Two-electron density-matrix bounds for thiourea (CH₄N₂S), (12e, 10o)

The model geometry is C2, with these bond lengths in Å: each C–N 1.36; C–S 1.66; N1–H1, N2–H3 1.01; N1–H2, N2–H4 1.01. Angles: N2–C–N1 115°, H1–N1–C 116°, H2–N1–C 122°. Dihedrals: N2–C–N1–H1 174°, H2–N1–C–N2 19°, S–C–N1–H1 −6°. H is the Coulomb Hamiltonian of 12 electrons in the 10 natural orbitals of a ¹A CASSCF/cc-pVDZ solution, with 14 inner orbitals (8 a, 6 b) kept full. This finite model is defined by its integrals in double precision, and its lower bounds say nothing about the continuum.

Orbitals (C2 labels; main atomic weights):
1 (b): π(C–N); N 2p 76%, C 2p 18%
2 (a): nonbonding; N 2p 96%
3 (a): σ(N1–H1, N2–H3); N 2p 48%, H1/H3 1s 34%
4 (b): σ(N1–H1, N2–H3); N 2p 51%, H1/H3 1s 37%
5 (a): σ(C–S); S 3p 49%, C 2p 29%
6 (b): π(C–S); S 3p 77%, C 2p 22%
7 (b): π*(C–N, C–S); C 2p 57%, N 2p 20%
8 (a): σ*(C–S); S 3p 47%, C 2p 20%
9 (b): σ*(N1–H1, N2–H3); H1/H3 1s 58%, N 2p 26%
10 (a): σ*(N1–H1, N2–H3); H1/H3 1s 59%, N 2p 22%

The determinant Φ with occupations |2222220000⟩ lies at −546.6511 hartree. E is H's lowest singlet eigenvalue, in millihartree (mEh) from there, and −E will be called the correlation energy. How closely does each positivity condition bound E, and what does it forbid?

Energy bounds are rounded outwards (lower ones down, upper ones up). The gaps and percentages that follow come from the printed numbers, and are rounded down where marked ≥.

⟨H⟩ is linear in the one- and two-electron density matrices (the moments), so its minimum under conditions that every state obeys is a lower bound, here certified in interval arithmetic. The minimizing moments are called the optimum. With annihilators a, occupations n = a†a and their total N, ⟨B†B⟩ ≥ 0 for any linear combination B of monomials aa (D), a†a† (Q) or a†a (G). For aaa (T1) or a†aa (T2), the three-electron terms cancel in ⟨B†B + BB†⟩ ≥ 0. The moments are spin-invariant, and obey the sum rules ⟨X(N − 12)⟩ = ⟨XS_z⟩ = 0 for X = 1 or a†a. So the 12 electrons form 21 singlet and 45 triplet pairs, and the 8 holes 10 and 18. The 1,355 distinct moments fill blocks of these sizes.
operators | A | B
D, Q, spin 0 | 30 | 25
D, Q, spin 1 | 20 | 25
G, spin 0 | 50 | 50
G, spin 1 | 50 | 50
T1, spin 1/2 | 165 | 165
T1, spin 3/2 | 60 | 60
T2, spin 1/2 | 500 | 500
T2, spin 3/2 | 225 | 225

H couples Φ by V = 154 mEh to a function with occupations |2222111100⟩ that lies Δ = 1243 above it, so those two alone reach about Δ/2 − √(V² + Δ²/4) = −19. Full CI (6,980 ¹A functions) gives a state Ψ with the leading weights |2222220000⟩ 0.949, |2222111100⟩ 0.011, |2211220011⟩ 0.0073, |2222202000⟩ 0.0070, |2222020200⟩ 0.0060, |2220220020⟩ 0.0021 and occupations 1.993, 1.993, 1.983, 1.981, 1.973, 1.972, 0.041, 0.026, 0.019, 0.018. Ψ proves E ≤ −84.727 and is numerically exact, so a lower bound's gap to that is its own slack. Among cheaper upper bounds, CISD (169 functions) gives −80.9, CISDT (909 functions) gives −81.9 and CISDTQ (2,775 functions) gives −84.656.

In the ladder, Pauli caps each spin orbital at one electron. An eigenvalue is the least value of a condition's mean square over B with coefficients of norm 1, and the last column has those below −10⁻⁵ of the next two conditions, at each optimum.
conditions | E ≥ | gap | gap over −E | seconds | eigenvalues
D | −12911 | 12826.273 | 15138% | 1.2 | Q −5.0, G −30
D+Pauli | −6721 | 6636.273 | 7833% | 1.1 | Q −1.0, G −8.2
DQ | −332 | 247.273 | 292% | 1.3 | G −1.2, T1 −0.22
DG | −102.55 | 17.823 | 21% | 1.8 | Q −0.044, T1 −0.039
DQG | −91.07 | 6.343 | 7.5% | 2.2 | T1 −0.0036, T2 −0.0065
DQG+T1 | −86.498 | 1.771 | 2.1% | 5.2 | T2 −0.0028
DQG+T2 | −84.939 | 0.212 | 0.25% | 53 | –
DQG+T1+T2 | −84.939 | 0.212 | 0.25% | 55 | –

D alone lets orbital 3 [σ(N1–H1, N2–H3)] hold 5.64 electrons, and Pauli closes 48% of the D gap.

The D+Pauli optimum violates Q, for example on orbital 2 [nonbonding]. For B = a†₂↑a†₂↓, B†B = (1−n₂↑)(1−n₂↓) = 1 − n₂↑ − n₂↓ + n₂↑n₂↓ has the mean 0.002 in Ψ, but −0.962 in that optimum. In all, Q closes 96% of the D+Pauli gap. Imposing this inequality alone gives E ≥ −6710, or 0.2% of the gain from Q.

The DQ optimum violates G, for example on orbitals 9, 10 [σ*(N1–H1, N2–H3)]. Take B₁ = a†₁₀↑a₁₀↓ and B₂ = a†₉↑a₉↓.
rounded mean of | Ψ | DQ
B₁†B₁ = (1−n₁₀↑)n₁₀↓ = n₁₀↓ − n₁₀↑n₁₀↓ | 0.005 | −0.017
B₂†B₂ = (1−n₉↑)n₉↓ = n₉↓ − n₉↑n₉↓ | 0.005 | −0.021
B₁†B₂ = a†₁₀↓a₁₀↑a†₉↑a₉↓ = a†₉↑a†₁₀↓a₁₀↑a₉↓ | −0.004 | 0.073
The last column's −0.021 for B₂ is already impossible, and the cross term makes it worse. For B = B₁ − B₂, ⟨B†B⟩ = −0.017 − 0.021 − 2×0.073 = −0.184, against 0.018 in Ψ. In all, G closes 97% of the DQ gap. Imposing this 2×2 block alone gains next to nothing. All of G on these 2 orbitals gives E ≥ −330, or 0.8% of the gain from G.

The DG optimum violates Q, for example on orbitals 6 [π(C–S)] and 7 [π*(C–N, C–S)]. Take B₁ = a†₇↑a†₇↓ and B₂ = a†₆↑a†₆↓.
rounded mean of | Ψ | DG
B₁†B₁ = (1−n₇↑)(1−n₇↓) = 1 − n₇↑ − n₇↓ + n₇↑n₇↓ | 0.971 | 0.958
B₂†B₂ = (1−n₆↑)(1−n₆↓) = 1 − n₆↑ − n₆↓ + n₆↑n₆↓ | 0.008 | −0.002
B₁†B₂ = a₇↓a₇↑a†₆↑a†₆↓ = a†₆↑a†₆↓a₇↓a₇↑ | −0.084 | −0.108
The last column's −0.002 for B₂ is already impossible, and the cross term makes it worse. For B = B₁ + 6B₂, ⟨B†B⟩ = 0.958 − 36×0.002 − 12×0.108 = −0.410, against 0.251 in Ψ. In all, Q closes 64% of the DG gap. Imposing this 2×2 block alone gives E ≥ −101.81, or 6.4% of the gain from Q. All of Q on these 2 orbitals gives E ≥ −101.54, or 8.8% of that gain.

The DQG optimum violates T1, for example on orbitals 5 [σ(C–S)], 6 [π(C–S)], 7 [π*(C–N, C–S)] and 8 [σ*(C–S)]. Take B₁ = a₈↑a₇↓a₆↑ and B₂ = a₈↓a₈↑a₅↑ (braces are anticommutators).
rounded mean of | Ψ | DQG
{B₁†, B₁} = n₆↑n₇↓n₈↑ + (1−n₆↑)(1−n₇↓)(1−n₈↑) = 1 − n₆↑ − n₇↓ − n₈↑ + n₆↑n₇↓ + n₆↑n₈↑ + n₇↓n₈↑ | 0.0069 | 0.0057
{B₂†, B₂} = n₅↑n₈↑n₈↓ + (1−n₅↑)(1−n₈↑)(1−n₈↓) | 0.0017 | 0.0010
{B₁†, B₂} = −[n₈↑ + (1−n₈↑)]a†₆↑a†₇↓a₈↓a₅↑ = −a†₆↑a†₇↓a₈↓a₅↑ | 0.0030 | 0.0047
In the last column the cross term's size exceeds the Cauchy–Schwarz limit √(0.0057×0.0010) = 0.0024. For B = B₁ − B₂, ⟨B†B + BB†⟩ = 0.0057 + 0.0010 − 2×0.0047 = −0.0027, against 0.0026 in Ψ. In all, T1 closes 72% of the DQG gap. Imposing this 2×2 block alone gives E ≥ −90.84, or 5.0% of the gain from T1. All of T1 on these 4 orbitals gives E ≥ −90.30, or 17% of that gain.

The DQG optimum violates T2, for example on orbitals 5 [σ(C–S)], 6 [π(C–S)], 7 [π*(C–N, C–S)] and 8 [σ*(C–S)]. Take B₁ = a†₅↓a₆↑a₅↑ and B₂ = a†₇↓a₈↑a₅↑.
rounded mean of | Ψ | DQG
{B₁†, B₁} = n₅↑(1−n₅↓)n₆↑ + (1−n₅↑)n₅↓(1−n₆↑) = n₅↓ − n₅↑n₅↓ + n₅↑n₆↑ − n₅↓n₆↑ | 0.0050 | 0.0041
{B₂†, B₂} = n₅↑(1−n₇↓)n₈↑ + (1−n₅↑)n₇↓(1−n₈↑) | 0.0016 | 0.0017
{B₁†, B₂} = [n₅↑ + (1−n₅↑)]a†₆↑a†₇↓a₈↑a₅↓ = a†₆↑a†₇↓a₈↑a₅↓ | 0.0025 | 0.0043
In the last column the cross term's size exceeds the Cauchy–Schwarz limit √(0.0041×0.0017) = 0.0026. For B = B₁ − B₂, ⟨B†B + BB†⟩ = 0.0041 + 0.0017 − 2×0.0043 = −0.0028, against 0.0016 in Ψ. In all, T2 closes 97% of the DQG gap. Imposing this 2×2 block alone gives E ≥ −90.93, or 2.3% of the gain from T2. All of T2 on these 4 orbitals gives E ≥ −90.49, or 9.5% of that gain.

The DQG+T1 optimum violates T2, for example on orbitals 1 [π(C–N)], 5 [σ(C–S)], 6 [π(C–S)], 7 [π*(C–N, C–S)] and 8 [σ*(C–S)]. Take B₁ = a†₇↓a₈↑a₆↑, B₂ = a†₆↓a₆↑a₅↑ and B₃ = a†₁↓a₅↑a₁↑, with {B₁†, B₃} = 0.
rounded mean of | Ψ | DQG+T1
{B₁†, B₁} = n₆↑(1−n₇↓)n₈↑ + (1−n₆↑)n₇↓(1−n₈↑) = n₇↓ − n₆↑n₇↓ + n₆↑n₈↑ − n₇↓n₈↑ | 0.01369 | 0.01412
{B₂†, B₂} = n₅↑n₆↑(1−n₆↓) + (1−n₅↑)(1−n₆↑)n₆↓ | 0.00471 | 0.00480
{B₃†, B₃} = n₁↑(1−n₁↓)n₅↑ + (1−n₁↑)n₁↓(1−n₅↑) | 0.00091 | 0.00078
{B₁†, B₂} = −[n₆↑ + (1−n₆↑)]a†₆↓a†₈↑a₇↓a₅↑ = −a†₆↓a†₈↑a₇↓a₅↑ | 0.00781 | 0.00829
{B₂†, B₃} = −[n₅↑ + (1−n₅↑)]a†₁↓a†₆↑a₆↓a₁↑ = −a†₁↓a†₆↑a₆↓a₁↑ | 0.00003 | −0.00051
For B = B₁ − 2B₂ − B₃, the last column gives ⟨B†B + BB†⟩ = 0.01412 + 4×0.00480 + 0.00078 − 4×0.00829 − 4×0.00051 = −0.00110, against 0.00232 in Ψ. In all, T2 closes 88% of the DQG+T1 gap. Imposing this 3×3 block alone gives E ≥ −86.493, or 0.3% of the gain from T2. All of T2 on these 5 orbitals gives E ≥ −86.405, or 6.0% of that gain.

The optima's moments, here and above, are uncertified. In this selection, n with no arrow counts both spins, and S is an orbital's spin.
rounded mean of | Ψ | DQG+T1+T2 | DQG+T1 | DQG | DQ
n₁ | 1.993 | 1.993 | 1.993 | 1.990 | 1.898
n₂ | 1.993 | 1.993 | 1.992 | 1.989 | 1.878
n₃ | 1.983 | 1.983 | 1.982 | 1.982 | 1.818
n₄ | 1.981 | 1.981 | 1.981 | 1.981 | 1.805
n₅ | 1.973 | 1.973 | 1.972 | 1.971 | 1.833
n₆ | 1.972 | 1.972 | 1.971 | 1.969 | 1.815
n₇ | 0.041 | 0.042 | 0.042 | 0.050 | 0.405
n₈ | 0.026 | 0.027 | 0.028 | 0.029 | 0.170
n₉ | 0.019 | 0.019 | 0.020 | 0.020 | 0.189
n₁₀ | 0.018 | 0.018 | 0.019 | 0.020 | 0.191
a†₇↑a†₇↓a₆↓a₆↑ | −0.084 | −0.084 | −0.086 | −0.092 | −0.225
a†₈↑a†₈↓a₅↓a₅↑ | −0.079 | −0.079 | −0.081 | −0.084 | −0.223
a†₉↑a†₉↓a₄↓a₄↑ | −0.047 | −0.047 | −0.048 | −0.048 | −0.279
S₅·S₈ | −0.008 | −0.008 | −0.009 | −0.007 | −0.001
S₉·S₁₀ | −0.006 | −0.006 | −0.005 | −0.004 | 0.109

So −84.939 ≤ E ≤ −84.727. CISD provably holds at least 80.9/91.07 ≥ 88.8% of the correlation energy by DQG, and 80.9/84.939 ≥ 95.2% by DQG+T1+T2.